Frustrating spins 1 on a 7-site fragment of the kagome lattice

All 7 sites have spin s = 1. H = Σ J Sᵢ·Sⱼ over 8 bonds:
J = 1 on 1–5, 2–3, 2–5, 3–4, 3–6, 5–7
J = x on 1–2, 4–6
As x rises from 0, bound the first point x* at which the ground state's total spin changes.

Bounds are rounded outwards (lower ones down, upper ones up), and the intercepts and slopes of the states' lines are rounded up. Percentages come from the printed bounds.

Write H = A + xB. For x ≤ 0, Lieb–Mattis applies to the sublattices {1,2,4,6,7} and {3,5}, of spins 5×1 = 5 and 2×1 = 2, so S = 3. Let E be the lowest energy with S = 3, and F that of the other 7 sectors. Certified diagonalization (<0.1 s) gives, at x = 0:
S | multiplets | energy ≥ | slope ⟨B⟩ ≤
0 | 36 | −6.601 | 1.034
1 | 91 | −7.087 | 1.367
2 | 105 | −7.506 | 1.657
3 | 84 | −7.890 | 1.941
4 | 49 | −5.280 | 1.930
5 | 21 | −2.190 | 1.914
6 | 6 | 1.585 | 1.906
The one sector left out has energy ≥ 5.999.

Split B into solvable pieces:
  S₁·S₂ ≥ −1×(1 + 1) = −2
  S₄·S₆ ≥ −1×(1 + 1) = −2
So B ≥ −2 − 2 = −4. By Weyl, F ≥ −7.506 − 4x while E's state at x = 0 gives E ≤ −7.889 + 1.941x, so x* ≥ 0.383/5.941 ≥ 0.0644.

E and F are concave, so they lie above their chords and below their states' lines ⟨A⟩ + x⟨B⟩. The spin holds while one of E's lines is under F's chords, and has changed once one of F's lines is under E's chords. A coarse scan first finds the spin changed at x = 1, so start there.
x = 1: E ≥ −6.004 with line −7.79 + 1.788x, and F ≥ −7.808 (S = 0) with line −5.218 − 2.588x.
  −7.889 + 1.941x minus F's chord is −0.383 at 0 and 1.86 at 1, so x* ≥ 1×0.383/2.243 ≥ 0.17.
  −5.218 − 2.588x minus E's chord is 2.672 at 0 and −1.802 at 1, so x* ≤ 1×2.672/4.474 ≤ 0.60.
x = 0.5: E ≥ −6.929 with line −7.877 + 1.897x, and F ≥ −6.923 (S = 2) with line −6.809 − 0.224x.
  [0, 0.5] is safe: at worst, at 0.5, −6.928 < −6.923.
  −7.877 + 1.897x minus F's chord is −0.0055 at 0.5 and 1.828 at 1, so x* ≥ 0.5 + 0.5×0.0055/1.8335 ≥ 0.5014.
  −6.809 − 0.224x minus E's chord is 0.008 at 0.5 and −1.029 at 1, so x* ≤ 0.5 + 0.5×0.008/1.037 ≤ 0.5039.
x = 0.505: E ≥ −6.9193 with line −7.8766 + 1.8959x, and F ≥ −6.9234 (S = 2) with line −6.8089 − 0.2266x.
  −7.8766 + 1.8959x minus F's chord is −0.00565 at 0.5 and 0.0042295 at 0.505, so x* ≥ 0.5 + 0.005×0.00565/0.0098795 ≥ 0.5028.
  −6.8089 − 0.2266x minus E's chord is 0.0068 at 0.5 and −0.004033 at 0.505, so x* ≤ 0.5 + 0.005×0.0068/0.010833 ≤ 0.5032.

So 0.5028 ≤ x* ≤ 0.5032. The width is 0.080% of the lower end, and Weyl's bound reached 13% of that end. To first order in x, S = 2 would cross at (−7.506 + 7.89)/(1.941 − 1.657) ≈ 1.35. Classical spins start to cant near 0.500. Further diagonalization finds a ground state with S = 2 at x = 0.505; S = 0 at x = 1 and 1.5; S = 1 at x = 2, 3, 5 and 10.